Three-index conditions on a few orbitals: NHO₂, (8e, 7o)

The model geometry is planar C2v, with these bond lengths in Å: each N–O 1.20; N–H 1.05. Angle: O1–N–O2 129°. H is the Coulomb Hamiltonian of 8 electrons in the 7 natural orbitals of a ¹A₁ CASSCF/cc-pVDZ solution, with 8 inner orbitals (5 a₁, 3 b₂) kept full. This finite model is defined by its integrals in double precision, and its lower bounds say nothing about the continuum.

Orbitals (C2v labels; main atomic weights):
1 (a₁): σ(N–O); O 2p 54%, N 2p 21%
2 (b₁): π(N–O); N 2p 57%, O 2p 43%
3 (b₂): σ(N–O); O 2p 61%, N 2p 37%
4 (a₂): nonbonding π; O 2p 99%
5 (b₁): π*(N–O); O 2p 55%, N 2p 43%
6 (a₁): σ*(N–O); O 2p 40%, N 2s 33%
7 (b₂): σ*(N–O); N 2p 43%, O 2p 34%

The determinant Φ with occupations |2222000⟩ lies at −204.6330 hartree. E is H's lowest singlet eigenvalue, in millihartree (mEh) from there, and −E will be called the correlation energy. On which orbitals must T1 and T2′ be imposed to mend the DQG lower bound?

Energy bounds are rounded outwards (lower ones down, upper ones up). The gaps and percentages that follow come from the printed numbers.

⟨H⟩ is linear in the one- and two-electron density matrices (the moments), so its minimum under conditions that every state obeys is a lower bound, here certified in interval arithmetic. The minimizing moments are called the optimum. With annihilators a, occupations n = a†a and their total N, ⟨B†B⟩ ≥ 0 for any linear combination B of monomials aa (D), a†a† (Q) or a†a (G). For aaa (T1) or a†aa (T2), the three-electron terms cancel in ⟨B†B + BB†⟩ ≥ 0. T2′ is ⟨B†B + CC†⟩ ≥ 0, where C is of type a†aa and B adds single annihilators to it. The moments are spin-invariant, and obey the sum rules ⟨X(N − 8)⟩ = ⟨XS_z⟩ = 0 for X = 1 or a†a.

Full CI (136 ¹A₁ functions) gives a state Ψ with the leading weights |2222000⟩ 0.920, |2220200⟩ 0.036, |2211110⟩ 0.0092, |2112101⟩ 0.0062, |1122110⟩ 0.0055, |2022200⟩ 0.0051 and occupations 1.979, 1.975, 1.970, 1.912, 0.112, 0.031, 0.021. Ψ proves E ≤ −142.531 and is numerically exact, so a lower bound's gap to that is its own slack. DQG gives E ≥ −153.15 in 0.06 s, a gap of 10.619 mEh, or 7.5% of the correlation energy.

Restricted to k orbitals, T1 and T2′ are matrices with one row for each operator, or k(2k² − k + 1) spin-adapted rows. The DQG optimum, with (uncertified) occupations 1.976, 1.968, 1.968, 1.904, 0.124, 0.036, 0.025, violates them by over 10⁻⁵ on 1 of the 21 pairs, 13 of the 35 triples and 30 of the 35 quadruples of orbitals. An eigenvalue is the least value of a condition's mean square over B with coefficients of norm 1. Each line below adds the conditions on one of the most violated sets to DQG, or on all sets of a size at once, as separate matrices.
orbitals | rows | lowest eigenvalue | E ≥ | DQG gap closed
{4,6} | 14 | −0.0015 | −153.13 | 0.2%
{2,4,6} | 48 | −0.0033 | −153.03 | 1.1%
{2,3,5} | 48 | −0.0020 | −153.05 | 0.9%
{3,4,6} | 48 | −0.0020 | −153.12 | 0.3%
{2,4,6,7} | 116 | −0.0053 | −152.73 | 4.0%
{2,3,4,6} | 116 | −0.0038 | −152.99 | 1.5%
{2,4,5,6} | 116 | −0.0036 | −152.73 | 4.0%
{3,4,5,6} | 116 | −0.0036 | −152.97 | 1.7%
all pairs | 294 | – | −153.14 | 0.1%
all triples | 1680 | – | −152.58 | 5.4%
all quadruples | 4060 | – | −151.06 | 20%

Now grow the best of those quadruples, 2 [π(N–O)], 4 [nonbonding π] and 6, 7 [σ*(N–O)], by adding each time the orbital that exposes the lowest eigenvalue. The DQG optimum violates T2′ on the set. Take B₁ = n₆↓a₆↑, B₂ = a₆↑, B₃ = a†₂↓a₆↓a₂↑ and B₄ = a†₄↓a₆↓a₄↑ (braces are anticommutators).
rounded mean of | Ψ | DQG
{B₁†, B₁} = n₆↑n₆↓ + (1−n₆↑)n₆↓ = n₆↓ | 0.01556 | 0.01782
B₂†B₂ = n₆↑ | 0.01556 | 0.01782
{B₃†, B₃} = n₂↑(1−n₂↓)n₆↓ + (1−n₂↑)n₂↓(1−n₆↓) | 0.00566 | 0.00370
{B₄†, B₄} = n₄↑(1−n₄↓)n₆↓ + (1−n₄↑)n₄↓(1−n₆↓) | 0.00589 | 0.00314
B₁†B₂ = n₆↑n₆↓ | 0.00483 | 0.00841
{B₁†, B₃} = a†₂↓a₆↓a₂↑a†₆↑a†₆↓a₆↓ = a†₂↓a†₆↑a₆↓a₂↑ | 0.00092 | 0.00153
{B₁†, B₄} = a†₄↓a₆↓a₄↑a†₆↑a†₆↓a₆↓ = a†₄↓a†₆↑a₆↓a₄↑ | 0.00080 | 0.00270
B₂†B₃ = a†₆↑a†₂↓a₆↓a₂↑ = −a†₂↓a†₆↑a₆↓a₂↑ | −0.00092 | −0.00153
B₂†B₄ = a†₆↑a†₄↓a₆↓a₄↑ = −a†₄↓a†₆↑a₆↓a₄↑ | −0.00080 | −0.00270
{B₃†, B₄} = [n₆↓ + (1−n₆↓)]a†₂↑a†₄↓a₄↑a₂↓ = a†₂↑a†₄↓a₄↑a₂↓ | −0.00063 | −0.00217
For B = B₁ − B₂ − 2B₃ − 2B₄ and C = B₁ − 2B₃ − 2B₄, the last column gives ⟨B†B + CC†⟩ = 0.01782 + 0.01782 + 4×0.00370 + 4×0.00314 − 2×0.00841 − 4×0.00153 − 4×0.00270 − 4×0.00153 − 4×0.00270 − 8×0.00217 = −0.00502, against 0.04886 in Ψ. With 116 rows on {2,4,6,7} (0.1 s), E ≥ −152.73: 4.0% of the DQG gap is closed.

Adding orbital 1, 3 or 5 would expose an eigenvalue of −0.00036, −0.0016 or −0.0019, so 5 [π*(N–O)] is next. The previous optimum violates T1 on the enlarged set. Take B₁ = a₆↑a₅↑a₂↑ and B₂ = a₇↑a₅↑a₄↑.
rounded mean of | Ψ | optimum
{B₁†, B₁} = n₂↑n₅↑n₆↑ + (1−n₂↑)(1−n₅↑)(1−n₆↑) = 1 − n₂↑ − n₅↑ − n₆↑ + n₂↑n₅↑ + n₂↑n₆↑ + n₅↑n₆↑ | 0.0029 | 0.0032
{B₂†, B₂} = n₄↑n₅↑n₇↑ + (1−n₄↑)(1−n₅↑)(1−n₇↑) | 0.0015 | 0.0017
{B₁†, B₂} = [n₅↑ + (1−n₅↑)]a†₂↑a†₆↑a₇↑a₄↑ = a†₂↑a†₆↑a₇↑a₄↑ | 0.0018 | 0.0033
In the last column the cross term's size exceeds the Cauchy–Schwarz limit √(0.0032×0.0017) = 0.0023. For B = B₁ − B₂, ⟨B†B + BB†⟩ = 0.0032 + 0.0017 − 2×0.0033 = −0.0017, against 0.0008 in Ψ.
The previous optimum violates T2′ on the enlarged set. Take B₁ = a†₂↓a₅↑a₂↑ and B₂ = a†₄↓a₅↑a₄↑.
rounded mean of | Ψ | optimum
{B₁†, B₁} = n₂↑(1−n₂↓)n₅↑ + (1−n₂↑)n₂↓(1−n₅↑) = n₂↓ − n₂↑n₂↓ + n₂↑n₅↑ − n₂↓n₅↑ | 0.00150 | 0.00210
{B₂†, B₂} = n₄↑(1−n₄↓)n₅↑ + (1−n₄↑)n₄↓(1−n₅↑) | 0.00093 | 0.00135
{B₁†, B₂} = [n₅↑ + (1−n₅↑)]a†₂↑a†₄↓a₄↑a₂↓ = a†₂↑a†₄↓a₄↑a₂↓ | −0.00063 | −0.00197
In the last column the cross term's size exceeds the Cauchy–Schwarz limit √(0.00210×0.00135) = 0.00168. For B = B₁ + B₂, ⟨B†B + BB†⟩ = 0.00210 + 0.00135 − 2×0.00197 = −0.00049, against 0.00117 in Ψ. With 230 rows on {2,4,5,6,7} (0.1 s), E ≥ −152.12: 9.7% of the DQG gap is closed.

Adding orbital 1 or 3 would expose an eigenvalue of −0.0027 or −0.0044, so 3 [σ(N–O)] is next. The previous optimum violates T1 on the enlarged set. For B = a₇↑a₆↑a₃↑, {B†, B} = n₃↑n₆↑n₇↑ + (1−n₃↑)(1−n₆↑)(1−n₇↑) = 1 − n₃↑ − n₆↑ − n₇↑ + n₃↑n₆↑ + n₃↑n₇↑ + n₆↑n₇↑ has the mean 0.0003 in Ψ, but −0.0016 in that optimum.
The previous optimum violates T2′ on the enlarged set. Take B₁ = a†₅↓a₇↑a₆↑, B₂ = a†₂↓a₆↑a₃↑ and B₃ = a†₄↓a₇↑a₃↑.
rounded mean of | Ψ | optimum
{B₁†, B₁} = (1−n₅↓)n₆↑n₇↑ + n₅↓(1−n₆↑)(1−n₇↑) = n₅↓ − n₅↓n₆↑ − n₅↓n₇↑ + n₆↑n₇↑ | 0.0462 | 0.0499
{B₂†, B₂} = (1−n₂↓)n₃↑n₆↑ + n₂↓(1−n₃↑)(1−n₆↑) | 0.0075 | 0.0071
{B₃†, B₃} = n₃↑(1−n₄↓)n₇↑ + (1−n₃↑)n₄↓(1−n₇↑) | 0.0056 | 0.0029
{B₁†, B₂} = −[n₆↑ + (1−n₆↑)]a†₂↓a†₇↑a₅↓a₃↑ = −a†₂↓a†₇↑a₅↓a₃↑ | −0.0054 | −0.0068
{B₁†, B₃} = [n₇↑ + (1−n₇↑)]a†₄↓a†₆↑a₅↓a₃↑ = a†₄↓a†₆↑a₅↓a₃↑ | −0.0100 | −0.0127
{B₂†, B₃} = −[n₃↑ + (1−n₃↑)]a†₄↓a†₆↑a₇↑a₂↓ = −a†₄↓a†₆↑a₇↑a₂↓ | −0.0016 | −0.0024
For B = B₁ + B₂ + 3B₃, the last column gives ⟨B†B + BB†⟩ = 0.0499 + 0.0071 + 9×0.0029 − 2×0.0068 − 6×0.0127 − 6×0.0024 = −0.0211, against 0.0237 in Ψ. With 402 rows on {2,3,4,5,6,7} (0.3 s), E ≥ −150.10: 29% of the DQG gap is closed.

Orbital 1 [σ(N–O)] comes last. The previous optimum violates T1 on the enlarged set. Take B₁ = a₇↑a₁↓a₁↑ and B₂ = a₆↑a₃↑a₁↓.
rounded mean of | Ψ | optimum
{B₁†, B₁} = n₁↑n₁↓n₇↑ + (1−n₁↑)(1−n₁↓)(1−n₇↑) = 1 − n₁↑ − n₁↓ − n₇↑ + n₁↑n₁↓ + n₁↑n₇↑ + n₁↓n₇↑ | 0.0086 | 0.0108
{B₂†, B₂} = n₁↓n₃↑n₆↑ + (1−n₁↓)(1−n₃↑)(1−n₆↑) | 0.0064 | 0.0035
{B₁†, B₂} = −[n₁↓ + (1−n₁↓)]a†₁↑a†₇↑a₆↑a₃↑ = −a†₁↑a†₇↑a₆↑a₃↑ | −0.0069 | −0.0075
In the last column the cross term's size exceeds the Cauchy–Schwarz limit √(0.0108×0.0035) = 0.0061. For B = B₁ + 2B₂, ⟨B†B + BB†⟩ = 0.0108 + 4×0.0035 − 4×0.0075 = −0.0052, against 0.0066 in Ψ.
The previous optimum violates T2′ on the enlarged set. Take B₁ = a†₁↓a₇↑a₂↑, B₂ = a†₂↓a₆↑a₃↑ and B₃ = a†₂↓a₇↑a₁↑, with {B₁†, B₂} = 0.
rounded mean of | Ψ | optimum
{B₁†, B₁} = (1−n₁↓)n₂↑n₇↑ + n₁↓(1−n₂↑)(1−n₇↑) = n₁↓ − n₁↓n₂↑ − n₁↓n₇↑ + n₂↑n₇↑ | 0.0105 | 0.0110
{B₂†, B₂} = (1−n₂↓)n₃↑n₆↑ + n₂↓(1−n₃↑)(1−n₆↑) | 0.0075 | 0.0078
{B₃†, B₃} = n₁↑(1−n₂↓)n₇↑ + (1−n₁↑)n₂↓(1−n₇↑) | 0.0073 | 0.0071
{B₁†, B₃} = −[n₇↑ + (1−n₇↑)]a†₂↑a†₂↓a₁↓a₁↑ = −a†₂↑a†₂↓a₁↓a₁↑ | −0.0019 | −0.0046
{B₂†, B₃} = [(1−n₂↓) + n₂↓]a†₃↑a†₆↑a₇↑a₁↑ = a†₃↑a†₆↑a₇↑a₁↑ | 0.0069 | 0.0075
For B = B₁ − 2B₂ + 2B₃, the last column gives ⟨B†B + BB†⟩ = 0.0110 + 4×0.0078 + 4×0.0071 − 4×0.0046 − 8×0.0075 = −0.0078, against 0.0069 in Ψ. With 644 rows on {1,2,3,4,5,6,7} (0.6 s), E ≥ −143.215: 94% of the DQG gap is closed, and 0.684 mEh (0.48% of the correlation energy) is left.

Leaving one orbital out loses part of the full gain, from DQG to T1 and T2′ on all orbitals:
orbital | occupation in Ψ | E ≥ | share of the full gain lost
1 [σ(N–O)] | 1.979 | −150.10 | 69%
2 [π(N–O)] | 1.975 | −150.01 | 68%
3 [σ(N–O)] | 1.970 | −151.08 | 79%
4 [nonbonding π] | 1.912 | −149.25 | 61%
5 [π*(N–O)] | 0.112 | −148.89 | 57%
6 [σ*(N–O)] | 0.031 | −150.87 | 77%
7 [σ*(N–O)] | 0.021 | −150.52 | 74%